Kambe's coupling scheme for a Heisenberg magnet on a graph of six sites and eleven bonds

Site i has spin sᵢ and spin vector Sᵢ (ħ = 1). Find the lowest eigenvalue E₀, and the fields h at which the magnetization jumps when −hΣᵢ Sᵢᶻ is added, for
  (a) H = S₁·S₅ + S₁·S₆ + 4S₂·S₃ + 4S₂·S₄ + S₂·S₅ + S₂·S₆ + 6S₃·S₄ + S₃·S₅ + S₃·S₆ + S₄·S₅ + S₄·S₆, with all spins 1/2
  (b) H = 3S₁·S₅ + 3S₁·S₆ + 4S₂·S₃ + 4S₂·S₄ + 3S₂·S₅ + 3S₂·S₆ − 2S₃·S₄ + 3S₃·S₅ + 3S₃·S₆ + 3S₄·S₅ + 3S₄·S₆, with all spins 1
  (c) H = S₁·S₅ + S₁·S₆ + S₂·S₃ + S₂·S₄ + S₂·S₅ + S₂·S₆ + 4S₃·S₄ + S₃·S₅ + S₃·S₆ + S₄·S₅ + S₄·S₆, with all spins 1/2
  (d) H = S₁·S₅ + S₁·S₆ + 2S₂·S₃ + 2S₂·S₄ + S₂·S₅ + S₂·S₆ + 2S₃·S₄ + S₃·S₅ + S₃·S₆ + S₄·S₅ + S₄·S₆, with all spins 1/2

(a) Let A = S₃ + S₄, B = S₂ + A, C = S₁ + B, D = S₅ + S₆, S = C + D. Then
  H = 6S₃·S₄ + 4S₂·A + C·D = A² + 2B² − (1/2)C² − (1/2)D² + (1/2)S² − 6.
These squares commute, a group of spin p has the square p(p + 1), and only the triangle rule ties their spins. For each spin of each group, keep the least sum of the terms within it, with the spins of its two parts that reach it:
  For A, spin 0 gives 0; 1 gives 2
  For B, spin 1/2 from (1/2, 0) gives 3/2; 3/2 from (1/2, 1) gives 2 + 15/2 = 19/2
  For C, spin 0 from (1/2, 1/2) gives 3/2; 1 from (1/2, 1/2) gives 3/2 − 1 = 1/2; 2 from (1/2, 3/2) gives 19/2 − 3 = 13/2
  For D, spin 0 gives 0; 1 gives −1
  For S, spin 0 from (1, 1) gives 1/2 − 1 = −1/2; 1 from (1, 1) gives 1/2 − 1 + 1 = 1/2; 2 from (1, 1) gives 1/2 − 1 + 3 = 5/2; 3 from (2, 1) gives 13/2 − 1 + 6 = 23/2

So E₀ = −1/2 − 6 = −13/2, at total spin 0. Minimizing each square separately would give −17/2, 31% too low. The slopes of the lower convex hull of the last line are the fields: the magnetization jumps to 1 at h = 1, to 2 at h = 2 and to 3 at h = 9.

(b) With the same groups,
  H = −2S₃·S₄ + 4S₂·A + 3C·D = −3A² + 2B² − (3/2)C² − (3/2)D² + (3/2)S².
The least partial sums are
  For A, spin 0 gives 0; 1 gives −6; 2 gives −18
  For B, spin 0 from (1, 1) gives −6; 1 from (1, 2) gives −18 + 4 = −14; 2 from (1, 2) gives −18 + 12 = −6; 3 from (1, 2) gives −18 + 24 = 6
  For C, spin 0 from (1, 1) gives −14; 1 from (1, 1) gives −14 − 3 = −17; 2 from (1, 1) gives −14 − 9 = −23; 3 from (1, 2) gives −6 − 18 = −24; 4 from (1, 3) gives 6 − 30 = −24
  For D, spin 0 gives 0; 1 gives −3; 2 gives −9
  For S, spin 0 from (2, 2) gives −23 − 9 = −32; 1 from (3, 2) gives −24 − 9 + 3 = −30; 2 from (3, 2) gives −24 − 9 + 9 = −24; 3 from (3, 2) gives −24 − 9 + 18 = −15; 4 from (3, 2) gives −24 − 9 + 30 = −3; 5 from (3, 2) gives −24 − 9 + 45 = 12; 6 from (4, 2) gives −24 − 9 + 63 = 30

So E₀ = −32, at total spin 0. Minimizing each square separately would give −57, 78% too low. The magnetization jumps to 1 at h = 2, to 2 at h = 6, to 3 at h = 9, to 4 at h = 12, to 5 at h = 15 and to 6 at h = 18.

(c) With the same groups,
  H = 4S₃·S₄ + S₂·A + C·D = (3/2)A² + (1/2)B² − (1/2)C² − (1/2)D² + (1/2)S² − 27/8.
The least partial sums are
  For A, spin 0 gives 0; 1 gives 3
  For B, spin 1/2 from (1/2, 0) gives 3/8; 3/2 from (1/2, 1) gives 3 + 15/8 = 39/8
  For C, spin 0 from (1/2, 1/2) gives 3/8; 1 from (1/2, 1/2) gives 3/8 − 1 = −5/8; 2 from (1/2, 3/2) gives 39/8 − 3 = 15/8
  For D, spin 0 gives 0; 1 gives −1
  For S, spin 0 from (1, 1) gives −5/8 − 1 = −13/8; 1 from (1, 1) gives −5/8 − 1 + 1 = −5/8; 2 from (1, 1) gives −5/8 − 1 + 3 = 11/8; 3 from (2, 1) gives 15/8 − 1 + 6 = 55/8

So E₀ = −13/8 − 27/8 = −5, at total spin 0. Minimizing each square separately would give −7, 40% too low. The magnetization jumps to 1 at h = 1, to 2 at h = 2 and to 3 at h = 11/2.

(d) With the same groups,
  H = 2S₃·S₄ + 2S₂·A + C·D = B² − (1/2)C² − (1/2)D² + (1/2)S² − 9/4.
The least partial sums are
  For A, spin 0 gives 0; 1 gives 0
  For B, spin 1/2 from (1/2, 0) gives 3/4; 3/2 from (1/2, 1) gives 15/4
  For C, spin 0 from (1/2, 1/2) gives 3/4; 1 from (1/2, 1/2) gives 3/4 − 1 = −1/4; 2 from (1/2, 3/2) gives 15/4 − 3 = 3/4
  For D, spin 0 gives 0; 1 gives −1
  For S, spin 0 from (1, 1) gives −1/4 − 1 = −5/4; 1 from (1, 1) gives −1/4 − 1 + 1 = −1/4; 2 from (1, 1) gives −1/4 − 1 + 3 = 7/4; 3 from (2, 1) gives 3/4 − 1 + 6 = 23/4

So E₀ = −5/4 − 9/4 = −7/2, at total spin 0. Minimizing each square separately would give −11/2, 57% too low. The magnetization jumps to 1 at h = 1, to 2 at h = 2 and to 3 at h = 4.